Blume–Capel model on the stacked kagome lattice, with J₁, J₁′, J₂, h and D

The infinite stacked kagome lattice consists of the integer points (x, y, z) with x and y not both even, with metric R² = x² + xy + y² + z². Each site has a spin S = 0 or ±1, and H = Σ J SᵢSⱼ + Σ D Sᵢ² − Σ h Sᵢ, counting each pair once, with couplings labelled by symmetry class.

class | R² | example | pairs per site
1 | 1 | (1,0,0) to (0,1,0), Δz = 0 | 2
1′ | 1 | (1,0,0) to (1,0,1), Δz = ±1 | 1
2 | 2 | (0,1,0) to (1,0,1) | 4

Bound the ground-state energy per site, E₀, for (J₁, J₁′, J₂, h, D) = (20, 4, 5, 122, −5), (5, 3, 5, 18, 9) and (6, 2, 3, 44, 3).

With spatial averages M = ⟨S⟩, Q = ⟨S²⟩ and C = ⟨SᵢSⱼ⟩, the energy per site is E = 2J₁C₁ + J₁′C₁′ + 4J₂C₂ − hM + DQ. An inequality that holds in every state of a small cluster can be averaged over all the cluster's symmetry images. That makes it a linear constraint on these moments in any configuration, periodic or not. Below, a, b, c, … are the values on a cluster's sites, in order, and brackets give the classes of their pairs. Each step adds a constraint that the last optimum violates, and minimizes E again. The steps were picked from a wider search, with the final certificate known.

For (20, 4, 5, 122, −5), E = −122M − 5Q + 40C₁ + 4C₁′ + 20C₂. Term by term, E ≥ −191 at the moments (M, Q, C₁, C₁′, C₂) = (1, 1, −1, −1, −1).
On the pair a (1,0,0), b (0,1,0) [in class 1], the integer N = a+b has ⟨N⟩ = 2M and ⟨N²⟩ = 2Q + 2C₁, so (N−1)(N−2) ≥ 0 gives L₁ = 1 − 3M + Q + C₁ ≥ 0. It was −2 at the last optimum; now linear programming gives E ≥ −111 at (1, 1, 1, −1, −1).
On (1,0,0), (1,0,1) [in class 1′], (a+b)(a+b−1) ≥ 0 gives L₂ = −M + Q + C₁′ ≥ 0. It was −1; now E ≥ −325/3 at (1/3, 1, −1, −2/3, −1).
On the sites of L₁, (a+b)(a+b−1) ≥ 0 gives L₃ = −M + Q + C₁ ≥ 0. It was −1/3; now E ≥ −108 at (1/2, 1, −1/2, −1/2, −1).
On (0,1,0), (1,0,1) [in class 2], (a+b−1)(a+b−2) ≥ 0 gives L₄ = 1 − 3M + Q + C₂ ≥ 0. It was −1/2; now E ≥ −98 at (1/2, 1, −1/2, −1/2, −1/2).
On the sites of L₁, −a − b + ab ≥ −1 in all 3² states, so L₅ = 1 − 2M + C₁ ≥ 0. It was −1/2; now E ≥ −245/3 at (1/3, 1, −1/3, −2/3, −1).
On the sites of L₄, −a − b + ab ≥ −1 in all 3² states, so L₆ = 1 − 2M + C₂ ≥ 0. It was −2/3; now E ≥ −69 at (0, 1, −1, −1, −1).
On the 6-site cluster a (1,0,0), b (0,1,0), c (1,1,0), d (1,0,1), e (0,1,1), f (1,1,1) [ab, ac, bc, de, df, ef in class 1; ad, be, cf in 1′; ae, af, bd, bf, cd, ce in 2], N = a+b+c+d+e+f has ⟨N⟩ = 6M and ⟨N²⟩ = 6Q + 12C₁ + 6C₁′ + 12C₂, so (N−3)(N−4) ≥ 0 gives L₇ = 2 − 7M + Q + 2C₁ + C₁′ + 2C₂ ≥ 0. It was −2; now E ≥ −67 at (1, 1, 1, 0, 1).
On the sites of L₂, −a − b + ab ≥ −1 in all 3² states, so L₈ = 1 − 2M + C₁′ ≥ 0. It was −1; now E ≥ −65 at (2/3, 1, 1/3, 1/3, 1/3).
The certificate is E + 65 = 36L₅ + 16L₆ + 2L₇ + 2L₈ + 7(1 − Q), in which no term is negative. From above, a search of periodic cells suggests S = −1 at (1,1,0); otherwise S = +1, with periods (2,0,0), (0,2,0), (0,0,2) (6-site cell). Per cell SᵢSⱼ sums to 4 over 12, 2 over 6 and 8 over 24 pairs, which matches the optimum, so E₀ = −65.
Relative to the ordering energy (a uniformly random configuration’s energy minus this one’s), −10/3 + 65 = 185/3, the gap went 204%, 75%, 70%, 70%, 54%, 27%, 6.5%, 3.2%, 0, and dropping one constraint reopens it to 19% (L₅), 6.5% (L₆), 6.5% (L₇) or 3.2% (L₈). For general couplings the multipliers are (2h − 2J₁ − 4J₁′ − 16J₂)/3 on L₅, (2h − 8J₁ − 4J₁′ − 4J₂)/3 on L₆, (4J₁ + 2J₁′ + 8J₂ − h)/3 on L₇, (J₁′ + h − 4J₁ − 8J₂)/3 on L₈ and (4J₁ + 2J₁′ + 8J₂ − h − 3D)/3 on (1 − Q). Varying h alone, the proof holds for 116 ≤ h ≤ 128. Above 128 the structure is beaten by S = +1 everywhere, with moments (1, 1, 1, 1, 1).

For (5, 3, 5, 18, 9), E = −18M + 9Q + 10C₁ + 3C₁′ + 20C₂. With L₁ to L₈, E ≥ −21 at (−1/3, 2/3, −1, −1, −1).
On the tetrahedron a (1,0,0), b (0,1,0), c (1,0,1), d (1,1,1), add these lines, whose means follow the arrows:
  −(a + c) − 2(b + d) → −6M
  2(b² + d²) → 4Q
  2(ab + cd) → 4C₁
  ac → C₁′
  4bd + 2(ad + bc) → 8C₂
Over 3⁴ states the least sum is −1, so L₉ = 1 − 6M + 4Q + 4C₁ + C₁′ + 8C₂ ≥ 0. It was −22/3; now E ≥ −32/7 at (2/7, 1, 1/7, −3/7, −3/7).
On the sites of L₇, N = a+b+c+d+e+f has ⟨N⟩ = 6M and ⟨N²⟩ = 6Q + 12C₁ + 6C₁′ + 12C₂, so (N−1)(N−2) ≥ 0 gives L₁₀ = 1 − 9M + 3Q + 6C₁ + 3C₁′ + 6C₂ ≥ 0. It was −11/7; now E ≥ −38/9 at (1/9, 1, 2/3, −7/9, −7/9).
On the sites of L₇, N = a+b+c+d+e+f has ⟨N⟩ = 6M and ⟨N²⟩ = 6Q + 12C₁ + 6C₁′ + 12C₂, so N(N−1) ≥ 0 gives L₁₁ = −M + Q + 2C₁ + C₁′ + 2C₂ ≥ 0. It was −1/9; now E ≥ −25/6 at (1/6, 5/6, 2/3, −2/3, −2/3).
The certificate is E + 25/6 = 2L₆ + 2L₉ + (1/6)L₁₀ + (1/2)L₁₁. Take S = 0 at (1,0,0); S = −1 at (0,1,0), (1,1,0); otherwise S = +1, with periods (2,0,0), (0,2,0), (0,0,2) (6-site cell). Per cell SᵢSⱼ sums to 8 over 12, −4 over 6 and −16 over 24 pairs, which matches the optimum, so E₀ = −25/6.
Relative to the ordering energy, 6 + 25/6 = 61/6, the gap went 166%, 4.0%, 0.55%, 0, and dropping one constraint reopens it to 7.1% (L₆), 77% (L₉), 1.6% (L₁₀) or 0.55% (L₁₁). The simpler choice of S = −1 where y ≡ 0 mod 2; otherwise S = +1 (3-site cell) has moments (1/3, 1, −1/3, 1, −1/3), so the certificate's nonzero term is L₁₁ = 1/3, and it lies (1/2)·(1/3) = 1/6 above the lower bound.

For (6, 2, 3, 44, 3), E = −44M + 3Q + 12C₁ + 2C₁′ + 12C₂. With L₁ to L₁₁, E ≥ −130/7 at (3/7, 4/7, −1/7, 1, −1/7).
On (1,0,0), (0,1,0), (1,1,1) [ab in 1; ac, bc in 2], (a+b+c−1)(a+b+c−2) ≥ 0 gives L₁₂ = 2 − 9M + 3Q + 2C₁ + 4C₂ ≥ 0. It was −1; now E ≥ −73/4 at (5/12, 11/12, −1/6, 2/3, −1/6).
On the sites of L₇, N = a+b+c+d+e+f has ⟨N⟩ = 6M and ⟨N²⟩ = 6Q + 12C₁ + 6C₁′ + 12C₂, so (N−2)(N−3) ≥ 0 gives L₁₃ = 1 − 5M + Q + 2C₁ + C₁′ + 2C₂ ≥ 0. It was −1/6; now E ≥ −109/6 at (1/2, 5/6, 0, 2/3, 0).
The certificate is E + 109/6 = (22/3)L₅ + (20/3)L₆ + (3/2)L₇ + (1/3)L₁₂ + (1/2)L₁₃. Take S = −1 at (0,1,0); S = 0 at (0,1,1); otherwise S = +1, with periods (2,0,0), (0,2,0), (0,0,2) (6-site cell). Per cell SᵢSⱼ sums to 0 over 12, 4 over 6 and 0 over 24 pairs, which matches the optimum, so E₀ = −109/6.
Relative to the ordering energy, 2 + 109/6 = 121/6, the gap went 2.0%, 0.41%, 0, and dropping one constraint reopens it to 11% (L₅), 8.4% (L₆), 2.5% (L₇), 1.7% (L₁₂) or 0.41% (L₁₃). For general couplings the multipliers are (6J₁ − 4J₁′ − 2D)/3 on L₅, (12J₂ − 2J₁′ − 4D)/3 on L₆, (2J₁′ + h + D − 4J₁ − 8J₂)/2 on L₇, (D − J₁′)/3 on L₁₂ and (4J₁ + 8J₂ − h − D)/2 on L₁₃. Varying h alone, the proof holds for 41 ≤ h ≤ 45. Below 41 the structure is beaten by S = −1 where y ≡ 0 mod 2; otherwise S = +1 (3-site cell), with moments (1/3, 1, −1/3, 1, −1/3). Above 45 it is beaten by S = 0 where x ≡ 0 mod 2; otherwise S = +1 (3-site cell), with moments (2/3, 2/3, 1/3, 2/3, 1/3).

The searches whose results were kept took 0.2 s, with candidate clusters and inequalities already listed.